Bounds on the spread of a 4a₁ hole in germane

Germane, GeH₄, is a regular tetrahedron with twofold axes x, y and z. It has Ge–H = 1.54 Å. Ĥ is the Coulomb Hamiltonian of 8 electrons (28 more are frozen) in 8 orbitals: 4a₁² 4t₂⁶ of Hartree–Fock (RHF) in cc-pVDZ, and the 4 virtual combinations closest to the STO-3G space. Its rounded integrals define a finite-basis problem, not the continuum one. Energies are in eV, with totals counted from E(RHF) = −2077.643 Eh. The Fock levels are 4a₁ −20.07 (59% on Ge), 4t₂ −12.81 (60% on H), 5a₁ 10.45 (60% on H) and 5t₂ 11.72 (61% on Ge). Percentages are uncertified weights of orbitals on sets of like atoms and, below, of vectors in excitations i → a of the RHF determinant (only the largest are listed).

ψ is the lowest of 468 ¹A states (in D₂). An electron is suddenly removed from 4a₁. Bound the probability F(t) that the ion is left less than t above ψ, from k Lanczos steps on the normalized hole state. Their diagonal and off-diagonal elements a_k and b_k are fixed by its first 2k energy moments (ψ comes from an untimed, verified diagonalization). Bounds are rounded outwards. Widths are taken from the printed bounds; other table entries, intermediate steps and diagnostics use unrounded values.

The 4a₁ spin orbital has occupation 0.9931, and its hole spreads over 588 ²A states with mean a₁ = 20.246, against Koopmans' 20.07. The variance, b₁² = 3.550², is 50% 4t₂² → 5t₂, 20% 4a₁ 4t₂ → 5t₂ and 18% 4t₂² → 5a₁. By Cantelli, F(16) ≤ 3.550²/(3.550² + 4.246²) ≈ 0.412 and F(28) ≥ 7.754²/(3.550² + 7.754²) ≈ 0.826.

With a₂ = 29.330 and b₂ = 6.628, the orthonormal polynomials at t = 22 are p₁ = 1.754/3.550 = 0.4941 and p₂ = (−7.330×0.4941 − 3.550)/6.628 = −1.0820. So a line at 22 can hold at most 1/(1 + 0.4941² + 1.0820²) ≈ 0.415. It does so when the Lanczos matrix is extended to 3×3 with the diagonal element 22 − 6.628×0.4941/(−1.0820) ≈ 25.0, which gives the rounded weights 0.5464 at 17.9, 0.4142 at 22 and 0.0394 at 34.7. By the Chebyshev–Markov–Stieltjes inequalities, its weight below t, without and with that line, encloses the true one: F(22) is in [0.546, 0.961]. No gap is needed.

The chain goes on with (a, b) = (42.5, 7.6), (52.6, 12.9), …, and 32 steps take 8 ms. The table bounds F(t), and its last row the most that any cell of a fine partition of the energy axis can hold:
t | k = 1 | k = 2 | k = 4 | k = 8 | k = 16 | k = 32
16 | [0, 0.412] | [0, 0.169] | [0, 0.005] | [0, 0.001] | [0, 0.001] | [0, 0.001]
18 | [0, 0.715] | [0, 0.590] | [0, 0.085] | [0, 0.001] | [0, 0.001] | [0, 0.001]
19 | [0, 0.891] | [0, 0.891] | [0.261, 0.848] | [0.835, 0.841] | [0.840, 0.841] | [0.840, 0.841]
20 | [0, 0.996] | [0.107, 0.943] | [0.773, 0.850] | [0.840, 0.841] | [0.840, 0.841] | [0.840, 0.841]
21 | [0.043, 1] | [0.361, 0.954] | [0.815, 0.852] | [0.840, 0.841] | [0.840, 0.841] | [0.840, 0.841]
22 | [0.196, 1] | [0.546, 0.961] | [0.826, 0.854] | [0.840, 0.841] | [0.840, 0.841] | [0.840, 0.841]
24 | [0.527, 1] | [0.726, 0.975] | [0.834, 0.866] | [0.840, 0.841] | [0.840, 0.841] | [0.840, 0.841]
28 | [0.826, 1] | [0.848, 0.998] | [0.855, 0.996] | [0.966, 0.993] | [0.990, 0.991] | [0.990, 0.991]
any one line | ≤ 1 | ≤ 0.93 | ≤ 0.85 | ≤ 0.85 | ≤ 0.85 | ≤ 0.85

Diagonalization (uncertified) finds the main lines 0.84 at 18.77 (81% 4a₁ hole), 0.15 at 27.42 (47% 4t₂² → 5t₂) and 0.0050 at 37.60 (68% 4a₁ 4t₂ → 5t₂). By k = 32, at least 15% of the 4a₁ hole is provably outside its strongest line.

For each hole, the same bounds on F at a window's two ends bound the weight in it:
hole | occupation | a₁ | b₁ | k | heaviest Ritz line | window | weight in it
4a₁ | 0.993 | 20.25 | 3.55 | 32 | 0.840 at 18.77 | 17 to 21 | [0.840, 0.841]
4t₂ | 0.987 | 13.16 | 3.99 | 32 | 0.949 at 12.26 | 10 to 14 | [0.949, 0.950]